A correlation in the Ising ferromagnet in a field on the hyperhoneycomb lattice

The infinite hyperhoneycomb lattice has sites A, B, C and D in each cell (x,y,z). The bonds are A–B, A–B(0,−1,0), A–D(0,0,−1), B–C, C–D, C–D(−1,0,0) and their translates, where a bare letter means cell 0. Each site has a spin + or −, and δᵢⱼ is 1 for equal spins and 0 otherwise, while uᵢ is 1 for + and 0 for −. The Boltzmann weight has a factor 2^δᵢⱼ for each bond and (3/2)^uᵢ for each site. Up to a shift of the energy's zero, that is H = −ΣJσᵢσⱼ − hΣσᵢ with βJ = 0.347 and βh = 0.203. Bound ⟨δᵢⱼ⟩ on sites A and B, averaged over the lattice's symmetries, in any periodic Gibbs state.

Bounds are rounded outwards (lower ones down, upper ones up), and the gaps between them come from the printed numbers.

Averaging over lattice symmetries keeps a state Gibbs. In a Gibbs state any finite set of free sites has Boltzmann probabilities given its boundary (the Dobrushin–Lanford–Ruelle equations), but the boundary's distribution is unknown. So any quantity's average lies between its least and greatest conditional mean, and terms that average to zero by symmetry may be added to it first. The tables give these conditional means, with one boundary state for each distinct row of means, and in each ⟨X⟩ is the wanted average.

Let site 0 = A be free, with the boundary 1 = B, 2 = B(0,−1,0), 3 = D(0,0,−1). Take X = (δ₀₁ + δ₀₂)/2, Y = u₀, V = (u₁ + u₂ + u₃)/3 and W = (u₁ + u₂)/2. By symmetry ⟨Y⟩ = ⟨V⟩ and ⟨Y⟩ = ⟨W⟩.
boundary | odds +:− | X | Y | V | W | X + (22/9)(Y − V) + (1/11)(Y − W) | X + (2/3)(Y − V) − (1/3)(Y − W)
+++ | 12:1 | 12/13 | 12/13 | 1 | 1 | 0.728 | 35/39
++− | 3:1 | 3/4 | 3/4 | 2/3 | 1 | 0.931 | 0.889
+−+ | 3:1 | 1/2 | 3/4 | 2/3 | 1/2 | 0.7264 | 0.472
+−− | 3:4 | 1/2 | 3/7 | 1/3 | 1/2 | 1510/2079 | 0.587
−−+ | 3:4 | 4/7 | 3/7 | 1/3 | 0 | 0.843 | 0.492
−−− | 3:16 | 16/19 | 3/19 | 0 | 0 | 1.242 | 0.895
X + (22/9)(Y − V) + (1/11)(Y − W) is least at +−−, so ⟨X⟩ ≥ 1510/2079. X + (2/3)(Y − V) − (1/3)(Y − W) is greatest at +++, so ⟨X⟩ ≤ 35/39.

Let sites 0 = B(0,−1,0) and 1 = A be free, with the boundary 2 = A(0,−1,0), 3 = C(0,−1,0), 4 = B, 5 = D(0,0,−1). Take X = δ₀₁, Y = (u₀ + u₁)/2, V = (u₂ + u₃ + u₄ + u₅)/4 and W = (δ₀₂ + δ₁₄)/2. By symmetry ⟨Y⟩ = ⟨V⟩ and ⟨X⟩ = ⟨W⟩.
boundary | odds ++:+−:−+:−− | X | Y | V | W | X + (17/11)(Y − V) − (8/21)(X − W) | X + (1/3)(Y − V) + (5/18)(X − W)
++++ | 36:3:3:1 | 37/43 | 39/43 | 1 | 39/43 | 7295/9933 | 316/387
+++− | 36:12:3:4 | 8/11 | 87/110 | 3/4 | 87/110 | 0.815 | 0.723
++−+ | 36:12:3:4 | 8/11 | 87/110 | 3/4 | 32/55 | 0.735 | 0.781
++−− | 36:48:3:16 | 52/103 | 123/206 | 1/2 | 74/103 | 0.736 | 0.478
+−+− | 9:3:3:4 | 13/19 | 12/19 | 1/2 | 12/19 | 0.868 | 0.743
+−−+ | 9:3:3:4 | 13/19 | 12/19 | 1/2 | 1/2 | 0.817 | 0.779
+−−− | 9:12:3:16 | 5/8 | 33/80 | 1/4 | 49/80 | 0.871 | 0.683
−+−+ | 9:3:3:4 | 13/19 | 12/19 | 1/2 | 7/19 | 0.767 | 0.816
−+−− | 9:12:3:16 | 5/8 | 33/80 | 1/4 | 47/80 | 0.862 | 0.690
−−−− | 9:12:12:64 | 73/97 | 21/97 | 0 | 76/97 | 1.099 | 0.816
X + (17/11)(Y − V) − (8/21)(X − W) is least at ++++, so ⟨X⟩ ≥ 7295/9933. X + (1/3)(Y − V) + (5/18)(X − W) is greatest at ++++, so ⟨X⟩ ≤ 316/387.

Let sites 0 = A, 1 = B and 2 = A(0,1,0) be free, with the boundary 3 = B(0,−1,0), 4 = D(0,0,−1), 5 = C, 6 = B(0,1,0), 7 = D(0,1,−1). Take X = (δ₀₁ + δ₁₂)/2, Y = (u₀ + u₂)/2, V = (u₁ + u₃ + u₄ + u₅ + u₆ + u₇)/6 and W = u₁. By symmetry ⟨Y⟩ = ⟨V⟩ and ⟨Y⟩ = ⟨W⟩.
boundary | X | Y | V | W | X + (3/2)(Y − V) − (11/21)(Y − W) | X + (5/9)(Y − V) + (5/16)(Y − W)
+++++ | 484/571 | 516/571 | 1681/1713 | 507/571 | 5779/7994 | 0.809
++++− | 71/92 | 147/184 | 223/276 | 39/46 | 0.784 | 0.751
+++−− | 226/349 | 219/349 | 220/349 | 273/349 | 0.724 | 0.598
++−++ | 76/109 | 660/763 | 0.777 | 507/763 | 0.724 | 0.809
++−+− | 353/536 | 393/536 | 40/67 | 39/67 | 0.784 | 0.781
++−−− | 0.6075 | 0.5589 | 0.4122 | 273/577 | 0.783 | 0.716
+−++− | 172/241 | 165/241 | 305/482 | 192/241 | 0.850 | 0.707
+−+−− | 292/469 | 237/469 | 91/201 | 48/67 | 0.812 | 0.586
+−−+− | 64/97 | 57/97 | 121/291 | 48/97 | 0.869 | 0.784
+−−−− | 41/62 | 177/434 | 43/186 | 12/31 | 0.915 | 0.766
−−+−− | 556/949 | 309/949 | 0.270 | 588/949 | 0.823 | 0.525
−−−−− | 367/508 | 30/127 | 49/1016 | 147/508 | 1.032 | 0.8103
X + (3/2)(Y − V) − (11/21)(Y − W) is least at +++++, so ⟨X⟩ ≥ 5779/7994. X + (5/9)(Y − V) + (5/16)(Y − W) is greatest at −−−−−, so ⟨X⟩ ≤ 0.8103.

Using every such identity gives a linear program for the boundary states' probabilities. Each row below adds one set of free sites, which replaces any that it contains. Gaps are relative to |⟨δᵢⱼ⟩ − 1/2|, the distance from random states, which is 0.269 at the last row's midpoint.
region added | unknowns | ⟨δᵢⱼ⟩ ≥ | ⟨δᵢⱼ⟩ ≤ | gap | time
each single site | 6 | 0.727 | 0.897 | 63% | <0.01 s
B(0,−1,0), A | 10 | 0.753 | 0.810 | 21% | <0.01 s
D(0,0,−1), A | 16 | 0.753 | 0.810 | 21% | 0.02 s
A, B, A(0,1,0) | 26 | 0.759 | 0.793 | 13% | 0.02 s
B(0,−1,0), C(0,−1,0), A | 44 | 0.760 | 0.783 | 8.6% | 0.04 s
B(0,−1,0), A, B, A(0,1,0) | 60 | 0.761 | 0.778 | 6.3% | 0.05 s
A, B, A(0,1,0), B(0,1,0), A(0,2,0) | 96 | 0.761 | 0.777 | 5.9% | 0.08 s
B(0,−1,0), A, B, A(0,1,0), B(0,1,0), A(0,2,0) | 160 | 0.761 | 0.776 | 5.6% | 0.2 s
A, B, A(0,1,0), B(0,1,0), A(0,2,0), B(0,2,0), A(0,3,0) | 296 | 0.761 | 0.776 | 5.6% | 0.8 s
B(0,−1,0), A, B, A(0,1,0), B(0,1,0), A(0,2,0), B(0,2,0), A(0,3,0) | 552 | 0.761 | 0.776 | 5.6% | 5 s

In row 8, the range is [0.585, 0.833] from one region and its own symmetries alone, [0.743, 0.794] with identities between single sites and [0.761, 0.776] with those between pairs. With the weight 2^(δᵢⱼ) changed to w^(δᵢⱼ), row 8 gives [0.586, 0.589] at w = 5/4, [0.644, 0.655] at w = 3/2, [0.907, 0.921] at w = 3 and [0.771, 0.986] at w = 5.